The order of levels in a quadratic-plus-cubic potential in three dimensions

(a) A particle in three dimensions has H = −∇² + V with V = r³/4 − r²/4 (ħ²/2m = 1). Let E(n, ℓ) be the level with n radial nodes and angular momentum ℓ ≥ 0. Place E(1, 0) among the nodeless levels E(0, ℓ).
(b) As in (a), with V = r³/4 − r²/2.

Bounds are rounded outwards (lower ones down, upper ones up). Percentages come from the rounded numbers as printed.

(a) Sector ℓ = 0. Here ∇²ψ = ψ″ + 2ψ′/r, with weight r². Let ξ = P exp(−∫W dr) have one node. States that vanish at ξ's node form a subspace of codimension one, on which Barta's argument works on each side, so E(1, 0) ≥ inf U with U = Hξ/ξ = V + div W − W² + (2WP′ − ∇²P)/P and div W = W′ + 2W/r. W is chosen to cancel the pole, and primes mean d/dr. Take P = r − 22/15 and W = r − 13/15 + 3/(25r). Then
  2WP′ − ∇²P = 2r − 26/15 − 44/(25r) = (2 + 6/(5r))(r − 22/15)
  V + div W − W² = r³/4 − 5r²/4 + 26r/15 + 452/225 − 572/(375r) + 66/(625r²)
  U = r³/4 − 5r²/4 + 26r/15 + 902/225 − 122/(375r) + 66/(625r²)
  r²(U − 107/25) = r⁵/4 − 5r⁴/4 + 26r³/15 − 61r²/225 − 122r/375 + 66/625 = (r − 2/5)²[(1/4)r(r − 7/3)² + (7/60)(r − 457/210)² + 10223/378000] + 2r/1125 + 362/28125 ≥ 0
so E(1, 0) ≥ 107/25 = 4.28.

Take φ = r³ e^(−3r) and the orthogonal χ = (r − 3/2)φ. Matrix elements are taken as (g, Hh) = ∫(g′h′ + Vgh). Averaging over the normalized φ², ⟨rⁿ⁺¹⟩/⟨rⁿ⟩ = (n + 9)/6, so ⟨1/r²⟩ = 9/14, ⟨1/r⟩ = 3/4, ⟨r⟩ = 3/2, ⟨r²⟩ = 5/2, ⟨r³⟩ = 55/12, ⟨r⁴⟩ = 55/6 and ⟨r⁵⟩ = 715/36. Then
  (φ, Hφ) = ⟨r³/4 − r²/4 + 9 − 18/r + 9/r²⟩ = 55/48 − 5/8 + 9 − 27/2 + 81/14 = 607/336
  (φ, Hχ) = ⟨r⁴/4 − 5r³/8 + 3r²/8 + 9r − 69/2 + 39/r − 27/(2r²)⟩ = 55/24 − 275/96 + 15/16 + 27/2 − 69/2 + 117/4 − 243/28 = −43/672
  (χ, Hχ) = ⟨r⁵/4 − r⁴ + 21r³/16 + 135r²/16 − 51r + 397/4 − 153/(2r) + 81/(4r²)⟩ = 715/144 − 55/6 + 385/64 + 675/32 − 153/2 + 397/4 − 459/8 + 729/56 = 5245/4032
  ‖χ‖² = ⟨r² − 3r + 9/4⟩ = 5/2 − 9/2 + 9/4 = 1/4
The Ritz values solve (E − 607/336)(E − 5245/1008) = 1849/112896, so E(0, 0) ≤ 3533/1008 − √((107/63)² + 1849/112896) < 1.802 and E(1, 0) ≤ 3533/1008 + √((107/63)² + 1849/112896) < 5.209.

Sector ℓ = 2, where ψ = r²f(r) times a harmonic and the weight is r⁶. The state f = e^(−a²r²/2) has ⟨rⁿ⁺²⟩/⟨rⁿ⟩ = (n + 7)/(2a²) and ⟨r⟩ = 16/(5√π·a), and kinetic energy 7a²/2. So ⟨H⟩ = 7a²/2 + 16/(5√π·a³) − 7/(8a²), which has a minimum near a = 0.888, and a = 7/8 gives E(0, 2) ≤ 343/128 + 8192/(1715√π) − 8/7 < 4.232.

Sector ℓ = 3, where ψ = r³f(r) times a harmonic and the weight is r⁸. Here H ≥ inf U with U = V + div W − W² and div W = W′ + 8W/r. For W = 3r/4,
  div W = 27/4 and W² = 9r²/16
  U = r³/4 − 13r²/16 + 27/4
  U − 219/40 = r³/4 − 13r²/16 + 51/40 = (r − 13/6)²(r/4 + 13/48) + 31/8640 ≥ 0
so E(0, 3) ≥ 219/40 = 5.475.

So E(0, 2) < E(1, 0) < E(0, 3), with 4.280 ≤ E(1, 0) ≤ 5.209, a width of 31% of its numerical height above E(0, 0). Numerically (uncertified), E(1, 0) ≈ 4.4836, E(0, 0) ≈ 1.4612, E(0, 2) ≈ 4.2125 and E(0, 3) ≈ 5.7734.

(b) Sector ℓ = 0. Here ∇²ψ = ψ″ + 2ψ′/r, with weight r². Take P = r − 8/5 and W = 3r/4 − 23/40. Then
  2WP′ − ∇²P = 3r/2 − 23/20 − 2/r = (3/2 + 5/(4r))(r − 8/5)
  V + div W − W² = r³/4 − 17r²/16 + 69r/80 + 3071/1600 − 23/(20r)
  U = r³/4 − 17r²/16 + 69r/80 + 5471/1600 + 1/(10r)
  r(U − 143/50) = r⁴/4 − 17r³/16 + 69r²/80 + 179r/320 + 1/10 = (1/4)(r² − 17r/8 − 11/20)² + (11/1280)(r − 16/11)² + 109/17600 ≥ 0
so E(1, 0) ≥ 143/50 = 2.86.

Take φ = r^(5/2) e^(−5r/2) and the orthogonal χ = (r − 8/5)φ. Averaging over the normalized φ², ⟨rⁿ⁺¹⟩/⟨rⁿ⟩ = (n + 8)/5, so ⟨1/r²⟩ = 25/42, ⟨1/r⟩ = 5/7, ⟨r⟩ = 8/5, ⟨r²⟩ = 72/25, ⟨r³⟩ = 144/25, ⟨r⁴⟩ = 1584/125 and ⟨r⁵⟩ = 19008/625. Then
  (φ, Hφ) = ⟨r³/4 − r²/2 + 25/4 − 25/(2r) + 25/(4r²)⟩ = 36/25 − 36/25 + 25/4 − 125/14 + 625/168 = 25/24
  (φ, Hχ) = ⟨r⁴/4 − 9r³/10 + 4r²/5 + 25r/4 − 25 + 115/(4r) − 10/r²⟩ = 396/125 − 648/125 + 288/125 + 10 − 25 + 575/28 − 125/21 = −193/1500
  (χ, Hχ) = ⟨r⁵/4 − 13r⁴/10 + 56r³/25 + 497r²/100 − 75r/2 + 305/4 − 60/r + 16/r²⟩ = 4752/625 − 10296/625 + 8064/625 + 8946/625 − 60 + 305/4 − 300/7 + 200/21 = 9467/7500
  ‖χ‖² = ⟨r² − 16r/5 + 64/25⟩ = 72/25 − 128/25 + 64/25 = 8/25
The Ritz values solve (E − 25/24)(E − 9467/2400) = 37249/720000, so E(0, 0) ≤ 3989/1600 − √((6967/4800)² + 37249/720000) < 1.024 and E(1, 0) ≤ 3989/1600 + √((6967/4800)² + 37249/720000) < 3.963.

Sector ℓ = 1, where ψ = rf(r) times a harmonic and the weight is r⁴. The state f = e^(−a²r²/2) has ⟨rⁿ⁺²⟩/⟨rⁿ⟩ = (n + 5)/(2a²) and ⟨r⟩ = 8/(3√π·a), and kinetic energy 5a²/2. So ⟨H⟩ = 5a²/2 + 2/(√π·a³) − 5/(4a²), which has a minimum near a = 0.779, and a = 3/4 gives E(0, 1) ≤ 45/32 + 128/(27√π) − 20/9 < 1.859.

Sector ℓ = 3, where ψ = r³f(r) times a harmonic and the weight is r⁸. Here H ≥ inf U with U = V + div W − W² and div W = W′ + 8W/r. For W = 2r/3,
  div W = 6 and W² = 4r²/9
  U = r³/4 − 17r²/18 + 6
  U − 4 = r³/4 − 17r²/18 + 2 = (r − 5/2)²(r/4 + 7/32) + (25/288)(r − 27/10)² ≥ 0
so E(0, 3) ≥ 4.

So E(0, 1) < E(1, 0) < E(0, 3), with 2.860 ≤ E(1, 0) ≤ 3.963, a width of 43% of its numerical height above E(0, 0). These bounds don't place E(0, 2). Numerically (uncertified), E(1, 0) ≈ 3.3628, E(0, 0) ≈ 0.8123, E(0, 1) ≈ 1.8145, E(0, 2) ≈ 2.9957 and E(0, 3) ≈ 4.3076.